The monomer–dimer gas on a three-dimensional net with coordination 4 and 6

The infinite net has sites A and B in each cell (r₁,r₂,r₃). The bonds are A–A(1,0,0), A–B, A–B(0,−1,0), A–B(0,0,−1), A–B(0,−1,−1) and their translates, where a bare letter means cell 0. Dimers cover bonds, no two sharing a site, with activity z = 2. Bound the pressure p = lim (ln Z)/N per site.

Bounds are rounded outwards (lower ones down, upper ones up). Gaps and percentages come from the printed numbers.

By Heilmann–Lieb the matching polynomial's roots are real, with squares x ≤ 4(6 − 1) = 20. So p is the mean of g(x) = ½ ln(1 + 2x), whose derivatives alternate in sign. By Godsil, ⟨xᵏ⟩ counts closed walks of length 2k on the tree of self-avoiding paths.

From A, the paths of 1, 2, … steps number 6, 22, 94, 374, 1486, and the closed walks of 2, 4, … steps 6, 6² + 2×5 + 4×3 = 58, 6³ + 2×6×22 + 2×5² + 4×3² + 94 = 660, then 8170 and 106524.
From B, the paths of 1, 2, … steps number 4, 20, 76, 308, 1260, and the closed walks of 2, 4, … steps 4, 4² + 4×5 = 36, 4³ + 2×4×20 + 4×5² + 76 = 400, then 4900 and 63536.
With two rings of 4 bonds per cell, the mean first departs from that on the tree of all non-reversing paths at k = 4: 6543 − 8×2/2 = 6535.

For k = 0, 1, …, the moments mₖ = ⟨xᵏ⟩ begin 1, 5, 47, 530, 6535, 85030, 1147106, 15883516. The means of (20 − x)xᵏ begin 15, 53, 410, 4065, 45670, 553494.

A Gauss, Radau or Lobatto rule replaces the spectrum by a few weighted nodes with the same moments up to order K, fixing none, one or both ends of x's range as nodes. The others are the roots of a polynomial that is orthogonal under the weight which vanishes at those ends. The rule integrates a Hermite interpolant of g, whose remainder has one sign, so rules with a node at 0 give lower bounds and the others upper bounds.
K = 1: Lobatto gives (3/4) g(0) + (1/4) g(20), so p ≥ 0.464.
   Gauss gives g(5), so p ≤ 1.199.
K = 2: Radau gives (22/47) g(0) + (25/47) g(47/5), so p ≥ 0.794.
   Radau gives (225/247) g(53/15) + (22/247) g(20) ≈ 0.9509 + 0.1654, so p ≤ 1.117.
K = 3: Lobatto gives 0.4074 g(0) + 0.55864 g(410/53) + 0.03392 g(20) ≈ 0 + 0.7826 + 0.0630, so p ≥ 0.845.
   Gauss, from the roots of 22x² − 295x + 441, gives 0.6708 g(1.714) + 0.3292 g(11.70) ≈ 0.499 + 0.526, so p ≤ 1.025.
K = 4: Radau, from the roots of 441x² − 7765x + 26245, gives 0.3104 g(0) + 0.4710 g(4.562) + 0.21856 g(13.046) ≈ 0 + 0.5452 + 0.3605, so p ≥ 0.905.
   Radau, from the roots of 3341x² − 39245x + 47345, gives 0.6114 g(1.365) + 0.37503 g(10.381) + 0.01360 g(20) ≈ 0.4024 + 0.5776 + 0.0253, so p ≤ 1.006.
K = 5: Lobatto, from the roots of 9469x² − 150772x + 440095, gives 0.2832 g(0) + 0.4496 g(3.850) + 0.2617 g(12.07) + 0.005476 g(20) ≈ 0 + 0.486 + 0.422 + 0.010, so p ≥ 0.918.
   Gauss, from the roots of 8147x³ − 176565x² + 928890x − 663805, gives 0.4939 g(0.8451) + 0.3522 g(6.945) + 0.1539 g(13.88) ≈ 0.2444 + 0.4756 + 0.2585, so p ≤ 0.979.
K = 6: Radau, from the roots of 663805x³ − 17126871x² + 123940690x − 217187295, gives 0.2331 g(0) + 0.3826 g(2.580) + 0.2715 g(8.781) + 0.1128 g(14.44) ≈ 0 + 0.3478 + 0.3965 + 0.1916, so p ≥ 0.935.
   Radau, from the roots of 12463995x³ − 249361729x² + 1177206430x − 721318105, gives 0.46006 g(0.7180) + 0.34843 g(6.121) + 0.18929 g(13.17) + 0.0022216 g(20) ≈ 0.2048 + 0.4501 + 0.3131 + 0.0041, so p ≤ 0.973.

Gaps are relative to the last row's midpoint, p ≈ 0.953, and some odd K are skipped.
K | p ≥ | p ≤ | gap/p
6 | 0.935 | 0.973 | 4.0%
7 | 0.939 | 0.963 | 2.5%
8 | 0.946 | 0.961 | 1.6%
10 | 0.9497 | 0.9556 | 0.62%
12 | 0.9512 | 0.9538 | 0.27%
These rules and 12 exact moments took 2 s. The Mayer series begins 5 − 47 + 2120/3 − 13070 ≈ −12405, with growing terms. At K = 8, knowing only x ≤ 40 gives p ≤ 0.962, and having no ceiling p ≤ 0.963, which multiply the gap by 1.1 and 1.1.

The covered share of the sites is ρ = ⟨zx/(1 + zx)⟩. Its derivatives in x alternate too, and the rules without the top node are Padé approximants. These are the first few.
ρ ≤ 5z/(1 + 5z) ≤ 0.9091
ρ ≥ 25z/(5 + 47z) ≥ 0.5050
ρ ≤ (110z + 441z²)/(22 + 295z + 441z²) ≤ 0.8351
ρ ≥ (2205z + 18098z²)/(441 + 7765z + 26245z²) ≥ 0.6349
ρ ≤ (40735z + 499916z² + 663805z³)/(8147 + 176565z + 928890z² + 663805z³) ≤ 0.7875
K = 12 gives 0.725 ≤ ρ ≤ 0.737. The Bethe approximation, which ignores rings, gives p ≈ 0.9507, and that lies 0.052% of p below the lower bound.